Ground state of 6 logarithmic charges on the half-line x > −6 beside 2 fixed charges

6 classical unit charges move on the half-line x > −6, with the pair energy −ln|x − x′|. Each also has the energy U(x) = (1/2)x − 3 ln|x + 6| − (1/2) ln|x|, from a uniform field, a charge 3 fixed at −6 and a charge 1/2 fixed at 0. Find the lowest energy E₀, and how many charges lie on each side of 0.

Bounds, including the cost of any other n, are rounded outwards (lower ones down, upper ones up). Gaps come from the printed bounds.

With the order fixed, and the number n of charges left of 0, every term is convex, so the energy lies above its tangent plane and a stationary point is that sector's minimum. Following Stieltjes, let y = Π(x − x_i). The force on x_i from the other mobile charges is y″/(2y′), and must equal U′ = 1/2 − 3/(x + 6) − (1/2)/x. So (x² + 6x)y″ + (−x² + x + 6)y′ vanishes at all 6 zeros of y, and is a multiple of y. The leading power fixes the factor as −6x + λ, with λ still free.

Moving −6xy to the left leaves a tridiagonal eigenvalue problem for λ:
1 ↦ 6x
x ↦ 5x² + x + 6
x² ↦ 4x³ + 4x² + 24x
x³ ↦ 3x⁴ + 9x³ + 54x²
x⁴ ↦ 2x⁵ + 16x⁴ + 96x³
x⁵ ↦ x⁶ + 25x⁵ + 150x⁴
x⁶ ↦ 36x⁶ + 216x⁵
The leading minors of λ minus this matrix, by the three-term recursion, are
λ
λ² − λ − 36
λ³ − 5λ² − 152λ + 144
λ⁴ − 14λ³ − 323λ² + 1728λ + 6480
λ⁵ − 30λ⁴ − 387λ³ + 8336λ² + 22608λ − 145152
λ⁶ − 55λ⁵ + 63λ⁴ + 22211λ³ − 88892λ² − 1228752λ + 1684800
λ⁷ − 91λ⁶ + 1827λ⁵ + 26423λ⁴ − 804896λ³ + 170784λ² + 41036544λ − 29299968

The last has 7 real roots. Each gives a y with a different n, as isolating its zeros in interval arithmetic shows, so every sector is covered. Σx and E use the unrounded zeros.
λ | Σx | zeros | n | E, at least
−17.473 | 53.473 | 0.485, 2.309, 5.202, 9.147, 14.425, 21.905 | 0 | −55.6247
−7.127 | 43.127 | −3.48, 1.035, 3.884, 7.858, 13.164, 20.666 | 1 | −58.7139
0.719 | 35.281 | −3.95, −1.896, 2.64, 6.734, 12.105, 19.648 | 2 | −59.492946
9.11 | 26.89 | −4.264, −2.615, −0.808, 5.283, 10.833, 18.462 | 3 | −58.4046
20.519 | 15.481 | −4.549, −3.202, −1.701, −0.404, 8.712, 16.625 | 4 | −54.9958
34.491 | 1.509 | −4.783, −3.662, −2.397, −1.156, −0.247, 13.754 | 5 | −48.6655
50.762 | −14.762 | −4.972, −4.025, −2.942, −1.824, −0.83, −0.169 | 6 | −38.8548
Each sector attains its E, so −59.492946 ≤ E₀ ≤ −59.492945, with n = 2. Any other n costs at least 0.77 more. For n = 2, y ≈ x⁶ − 35.28x⁵ + 320.3x⁴ + 132.4x³ − 7962x² + 3795x + 31670.

Cluster bounds, for comparison. Averaging over all subsets of m charges, E is 30/(m(m − 1)) times the mean energy of a subset in the weaker field tU, with t = (m − 1)/5. The same equation gives a subset's minimum. The last column is the gap per pair, relative to the unit coupling.
m | t | best positions | minimum | factor | lower bound | gap
2 | 1/5 | −2.932, 13.336 | −4.56521 | 15 | −68.479 | 60%
3 | 2/5 | −3.267, 4.595, 16.504 | −12.83501 | 5 | −64.176 | 31%
4 | 3/5 | −3.402, 2.307, 8.568, 18.39 | −24.68058 | 5/2 | −61.702 | 15%
5 | 4/5 | −3.941, −1.579, 4.074, 9.994, 18.529 | −40.19128 | 3/2 | −60.287 | 5.3%